The bottom of a frustrated band on an infinite decorated chain of four sites per cell

The operator cᵢ† puts a particle on site i. H is the sum of h over all shifts of the site numbers by multiples of 4. Enclose the lowest one-particle energy E₀ for
  (a) h = (c₁†c₂ + c₁†c₃ − c₂†c₃ − c₂†c₄ − c₂†c₅ − c₃†c₄ − c₄†c₇ + h.c.) + c₁†c₁ + c₂†c₂ − c₃†c₃ + c₄†c₄
  (b) h = (−c₁†c₂ − c₁†c₃ − c₂†c₃ − c₂†c₄ + 2c₂†c₅ − c₃†c₄ − c₄†c₇ + h.c.) + 2c₃†c₃ + c₄†c₄
  (c) h = (2c₁†c₂ − c₁†c₃ + 2c₂†c₃ − c₂†c₄ + 2c₂†c₅ + 2c₃†c₄ − c₄†c₇ + h.c.) − c₁†c₁ + c₃†c₃ + c₄†c₄
  (d) h = (c₁†c₂ + c₁†c₃ + c₂†c₃ − 2c₂†c₄ − 2c₂†c₅ − 2c₃†c₄ − 2c₄†c₇ + h.c.) + c₂†c₂ − c₃†c₃ + c₄†c₄

Bounds are rounded outwards (lower ones down, upper ones up). Percentages come from the rounded numbers as printed.

(a) For amplitudes that gain a phase z = exp(ik) per cell, H becomes
  [1, 1 − z⁻¹, 1, 0]
  [1 − z, 1, −1, −1]
  [1, −1, −1, −1 − z⁻¹]
  [0, −1, −1 − z, 1]
Making every hopping negative can only lower E₀, as replacing ψ by |ψ| shows. The least ratio Hψ/ψ of any positive ψ is then a lower bound (Barta). With all hoppings negative and z = 1, (4, 5, 8, 5) goes to (−14, −16, −27, −16), so E₀ ≥ −7/2 = −3.5.

With the true signs, and x = cos k in [−1, 1], the leading minors of H + 3 are
  4
  2x + 14 ≥ 12, least at x = −1
  6x + 18 ≥ 12, least at x = −1
  −4x² − 16x + 29 ≥ 9, least at x = 1
The last is never negative and the others are positive, so by Sylvester's criterion E₀ ≥ −3. But det(H + 2.9) = −4x² − 15.6x + 19.0361 is −0.5639 at x = 1, so a level lies below −2.9.

Hence −3 ≤ E₀ ≤ −2.9, a gap of 2.9% of the upper bound's depth below the spectrum's mean (at 1/2). Numerically (uncertified) E₀ ≈ −2.9063, so the lower bound has 94% of the slack.

(b) Now H(z) is
  [0, −1 + 2z⁻¹, −1, 0]
  [−1 + 2z, 0, −1, −1]
  [−1, −1, 2, −1 − z⁻¹]
  [0, −1, −1 − z, 1]
With all hoppings negative and z = 1, (2, 2, 1, 1) goes to (−7, −8, −4, −3), so E₀ ≥ −4.

With the true signs, the leading minors of H + 3.5 are
  3.5
  4x + 7.25 ≥ 3.25, least at x = −1
  26x + 30.875 ≥ 4.875, least at x = −1
  −8x² + 89.5x + 101.1875 ≥ 3.6875, least at x = −1
So E₀ ≥ −3.5. But det(H + 3.4) = −8x² + 86.72x + 81.8656 is −12.8544 at x = −1, so a level lies below −3.4.

Hence −3.5 ≤ E₀ ≤ −3.4, a gap of 2.4% of the upper bound's depth below the spectrum's mean (at 3/4). Numerically E₀ ≈ −3.4787, so the upper bound has 79% of the slack.

(c) Now H(z) is
  [−1, 2 + 2z⁻¹, −1, 0]
  [2 + 2z, 0, 2, −1]
  [−1, 2, 1, 2 − z⁻¹]
  [0, −1, 2 − z, 1]
With all hoppings negative and z = 1, (9, 9, 6, 4) goes to (−51, −52, −33, −23), so E₀ ≥ −52/9 ≥ −5.78.

With the true signs, the leading minors of H + 5.4 are
  4.4
  −8x + 15.76 ≥ 7.76, least at x = 1
  −59.2x + 69.864 ≥ 10.664, least at x = 1
  −32x² − 262.24x + 301.9696 ≥ 7.7296, least at x = 1
So E₀ ≥ −5.4. But det(H + 5.3) = −32x² − 255.56x + 256.4251 is −31.1349 at x = 1, so a level lies below −5.3.

Hence −5.4 ≤ E₀ ≤ −5.3, a gap of 1.8% of the upper bound's depth below the spectrum's mean (at 1/4). Numerically E₀ ≈ −5.3808, so the upper bound has 81% of the slack.

(d) Now H(z) is
  [0, 1 − 2z⁻¹, 1, 0]
  [1 − 2z, 1, 1, −2]
  [1, 1, −1, −2 − 2z⁻¹]
  [0, −2, −2 − 2z, 1]
With all hoppings negative and z = 1, (4, 5, 7, 6) goes to (−22, −26, −40, −32), so E₀ ≥ −40/7 ≥ −5.72.

With the true signs, the leading minors of H + 4.3 are
  4.3
  4x + 17.79 ≥ 13.79, least at x = −1
  9.2x + 51.107 ≥ 41.907, least at x = −1
  −32x² − 83.16x + 118.1871 ≥ 3.0271, least at x = 1
So E₀ ≥ −4.3. But det(H + 4.2) = −32x² − 79.36x + 98.8576 is −12.5024 at x = 1, so a level lies below −4.2.

Hence −4.3 ≤ E₀ ≤ −4.2, a gap of 2.2% of the upper bound's depth below the spectrum's mean (at 1/4). Numerically E₀ ≈ −4.2815, so the upper bound has 82% of the slack.